Closed-walk bounds for the Γ-matrix Kitaev model on a four-coordinated hexagonal net, K = (1, 1)

Spins 3/2, each with five anticommuting Hermitian matrices Γ that square to 1, sit on an infinite four-coordinated hexagonal net. Its 3D cell has six sites (A1 to A6), and A6(0,−1,−1) is A6 shifted by (0,−1,−1) cells. Each cell's twelve bonds form two symmetry classes:
class 1, K₁ = 1: A1–A3, A1–A6(0,−1,−1), A2–A4(−1,−1,0), A2–A5, A3–A5(1,0,0), A4–A6 (making chains)
class 2, K₂ = 1: A1–A2, A1–A2(0,0,−1), A3–A4, A3–A4(0,0,−1), A5–A6, A5–A6(0,0,−1) (making chains)
A site uses a different Γ for each of its bonds in H = Σ K ΓᵢΓⱼ. Bound the ground-state energy per site, e, without assuming a flux sector.

Bounds are rounded outwards (lower ones down, upper ones up), and any percentage after “over” down. Gaps come from the printed bounds.

Kitaev's mapping turns H into free Majorana fermions with conserved bond signs uᵢⱼ = −uⱼᵢ = ±1. For the best signs, e = −⟨|ε|⟩/2, averaged over the eigenvalues ε of Mᵢⱼ = iKuᵢⱼ. Row sums show |ε| ≤ 4. The moments μₙ = ⟨εⁿ⟩ count closed walks, and odd loops cancel against their reverses. Let w₁, w₂, w₃, w₄, w₅ be the mean product of iu around these loops, from −1 (π flux) to 1:
w₁: A1–A2–A1(0,0,1)–A3(0,0,1)–A4–A3, six hexagons a cell
w₂: A1–A2–A5–A6–A4–A3, six hexagons a cell
w₃: A1–A2–A1(0,0,1)–A2(0,0,1)–A5(0,0,1)–A6–A4–A3, six octagons a cell
w₄: A1–A3–A4–A3(0,0,1)–A1(0,0,1)–A6(0,−1,0)–A5(0,−1,0)–A6(0,−1,−1), six octagons a cell
w₅: A1–A2–A1(0,0,1)–A6(0,−1,0)–A4(0,−1,0)–A2(1,0,0)–A5(1,0,0)–A3, six octagons a cell
With ΣK² = 4 at A1,
  μ₂ = 4
  μ₄ = 28
  μ₆ = 232 + 12w₁ + 12w₂
  μ₈ = 2092 + 288w₁ + 288w₂ + 16w₃ + 16w₄ + 16w₅
  μ₁₀ = 19864 + 4860w₁ + 4860w₂ + 480w₃ + 480w₄ + 480w₅ + 420v
where −1 ≤ v ≤ 1 averages the 126 further loops a cell that 10 steps can trace.

Cauchy–Schwarz gives e ≥ −√μ₂/2 ≥ −1.0000. An even polynomial that touches t = |ε| from above at 3/2 and 3 uses more:
  8019 + 6075t² − 432t⁴ + 16t⁶ − 13122t = (2t − 3)²(t − 3)²(99 + 36t + 4t²) ≥ 0.
Averaging gives 13122⟨|ε|⟩ ≤ 23935 + 192w₁ + 192w₂, which is at most 24319, at w₁ = 1 and w₂ = 1. So e ≥ −24319/26244 > −0.9267.

For a trial sector, take u = 1 along each bond as listed, but −1 on A1(0,1,0)–A6(0,0,−1) and A3(0,1,0)–A5(1,1,0), repeated by (1,2,0), (1,0,0) and (0,0,1). Then w₁ = 1, w₂ = 1, w₃ = 1, w₄ = 1 and w₅ = −1, and this sector has μ₄ = 28 and μ₆ = 256. Hölder's inequality gives e ≤ −√(μ₂³/μ₄)/2 ≤ −0.7559, and polynomials under |ε| of degree 8, 12 and 32 give −0.8549, −0.8826 and −0.9000. An uncertified band sum is −0.9027.

Any even polynomial above |ε| on [0, 4] bounds e from below once every loop is given its worst flux. A linear program picks one of each degree, and Sturm's theorem checks it. An entry keeps the bound of an earlier polynomial, of the same or a lower degree, where that is higher. The last two columns describe the uncertified optimum, and like the gap they use the loop relations.
degree | loop types | e ≥ | with loop relations | relative gap to −0.9000 | touches at t | w₁, w₂, w₃, w₄
2 | 0 | −1.0000 | −1.0000 | 11% | 2.0 | –
4 | 0 | −0.9533 | −0.9533 | 5.9% | 1.7, 4.0 | –
6 | 2 | −0.9257 | −0.9257 | 2.9% | 1.4, 3.2 | 1, 1
8 | 5 | −0.9219 | −0.9190 | 2.1% | 1.3, 2.9, 4.0 | 1, 1, 1, 1
10 | 18 | −0.9196 | −0.9125 | 1.4% | 1.1, 2.4, 3.5 | 1, 1, 1, 1
12 | 83 | −0.9196 | −0.9107 | 1.2% | 1.0, 2.2, 3.4, 4.0 | 1, 1, 1, 1
Two loops of type 1 merge into one of type 4, whose sign is their product. That relation requires 2w₁ − w₄ ≤ 1. Without the relations, the optimum at degree 8 has w₁ = 1 and w₄ = −1, which makes the left side 3.

The best lower bound is the table's entry for degree 12 with loop relations, from a separate polynomial that isn't printed. So −0.9107 ≤ e ≤ −0.9000. At degree 12 with the loop relations, w₁ ≤ 0.1 would force e ≥ −0.8998, so over 55% of those hexagons have zero flux; and w₂ ≤ −0.07 would force e ≥ −0.8999, so over 46% of those hexagons have zero flux; and w₃ ≤ −0.42 would force e ≥ −0.8999, so over 29% of those octagons have zero flux. The 0.0107 between the bounds is too wide for this energy argument to fix the sign of w₂ or w₃. Only w₁, w₂ and w₃ were tested in this way.